Quantum bond vibrations in an acyclic C₁₂H₁₄ skeleton

In a Su–Schrieffer–Heeger model without Coulomb terms, 12 π electrons in all, each of spin ½, move on 12 carbon atoms, bonded along 1–2–3–4–5–6–7–8–9–10–11, 3–12. The one-electron matrix h has −t on each of the 11 bonds, and each t is the coordinate of its own untruncated oscillator, with the potential (t − 1)²/κ and the quantum ω. In units of an unstrained bond's hopping, κ = 0.8 and ω = 0.1. Enclose the ground energy E, counted from the free oscillators' zero-point energy.

Bounds are rounded outwards (lower ones down, upper ones up), and both terms of a bond's energy are rounded so as to lower it. The tables' gaps come from the printed numbers.

At t = 1, det(x + h) = (x − 1)(x + 1)(x¹⁰ − 10x⁸ + 34x⁶ − 44x⁴ + 16x² − 1). The occupied Hückel levels are −2.013, −1.814, −1.458, −1.000, −0.670, −0.280, which before rounding give −14.473. A Lewis structure that doubles 1–2, 3–12, 4–5, 6–7, 8–9, 10–11, at t = 1.8, gives E ≤ −6·2.8 = −16.8.

At any geometry the electrons' energy is at least −tr|X|, with X = h − μ, and tr|X| ≤ tr(A + XA⁻¹X)/2 for every matrix A > 0. That is quadratic in the t's, so H lies above a set of softened harmonic oscillators. For μ = 0 and a diagonal A, each atom adds −A/2. A bond gains −ct², with c the mean of 1/A on its two atoms, and its ground energy is −c/(1 − κc) + (ω/2)(√(1 − κc) − 1).
A = 2.2, as in McClelland's bound, gives E ≥ −12·1.1 − 11(0.7143 + 0.0102) = −21.1695. Better, take A = 1.7 on the three atoms with one bond, 2.2 on the eight atoms with two bonds and 2.7 on the one atom with three bonds:
two bonds of type 1–2: c = 195/374, 1 − κc = 109/187, energy −0.8945 − 0.0119
one bond of type 1–3: c = 220/459, 1 − κc = 283/459, energy −0.7774 − 0.0108
six bonds of type 2–2: c = 5/11, 1 − κc = 7/11, energy −0.7143 − 0.0102
two bonds of type 2–3: c = 245/594, 1 − κc = 199/297, energy −0.6156 − 0.0091
So E ≥ −(3·1.7 + 8·2.2 + 1·2.7)/2 − 2·0.9064 − 1·0.7882 − 6·0.7245 − 2·0.6247 = −20.8974.

From above, relaxing the bonds to t = 1 + κp, with p the bond order, moves the levels to −2.98, −2.72, −2.24, −1.65, −1.21, −0.66, at an elastic cost of 4.290. From the unrounded levels, that determinant gives E ≤ −18.644, and mixing in states with one phonon and one electron–hole pair gives E ≤ −18.676 (0.1 s). The unrounded levels' HOMO–LUMO gap goes from 0.560 to 1.330. The tables give upper minus lower bound relative to the upper bound's gain over Hückel, here 4.203. The choice A = |X|, with μ at the Fermi level, makes the inequality exact at one geometry. At the relaxed one its diagonal is 1.66, 2.06, 2.35, 1.90, 1.99, 1.95, 1.95, 1.98, 1.92, 2.10, 1.60, 1.48. The first two rows are worked above, and each later bound is a separate certificate with a full matrix A.
A | E ≥ | gap
a number | −21.1695 | 59%
by number of bonds | −20.8974 | 53%
|X| with every t ≈ 1.52 | −24.303 | 134%
|X| at the relaxed geometry | −18.822 | 3.5%
optimized (7 ms) | −18.820 | 3.4%

At the relaxed geometry the comparison potential touches the true one and is convex, so for classical nuclei that geometry is the global minimum (to 10⁻⁶ in energy). The optimized A leaves frequencies of 0.51, 0.55, 0.58, 0.61, 0.67, 0.69, 0.75, 0.77, 0.79, 0.81, 0.82 times ω. Against the determinant it loses 0.176, 1.1% of that in the potential's minimum and 98.9% in zero-point energy, while the phonon admixture gains 0.032. Uncertified:
bonds | Hückel p | relaxed t | mean t in the lower bound
1–2 | 0.91 | 1.76 | 1.75
2–3 | 0.40 | 1.26 | 1.26
3–4 | 0.46 | 1.29 | 1.30
3–12 | 0.79 | 1.70 | 1.68
4–5 | 0.76 | 1.68 | 1.66
5–6, 7–8 | 0.54 | 1.34 | 1.35
6–7 | 0.73 | 1.66 | 1.64
8–9 | 0.75 | 1.67 | 1.66
9–10 | 0.50 | 1.31 | 1.32
10–11 | 0.86 | 1.74 | 1.73

one change | range of relaxed t | E ≥, relaxed A | E ≥, optimized A | E ≤ | gap
ω = 0.03 | as above | −18.698 | −18.698 | −18.654 | 1.1%
ω = 0.3 | as above | −19.175 | −19.158 | −18.733 | 10%
ω = 0.5 | as above | −19.528 | −19.482 | −18.782 | 16%
ω = 1 | as above | −20.411 | −20.245 | −18.883 | 31%
κ = 0.1 | 1.04 to 1.09 | −15.013 | −15.013 | −14.987 | 5.1%
κ = 0.2 | 1.08 to 1.18 | −15.554 | −15.553 | −15.504 | 4.8%
κ = 0.3 | 1.11 to 1.28 | −16.095 | −16.094 | −16.025 | 4.4%
κ = 1.2 | 1.35 to 2.15 | −21.038 | −21.036 | −20.854 | 2.9%
κ = 1.5 | 1.40 to 2.44 | −22.721 | −22.720 | −22.516 | 2.5%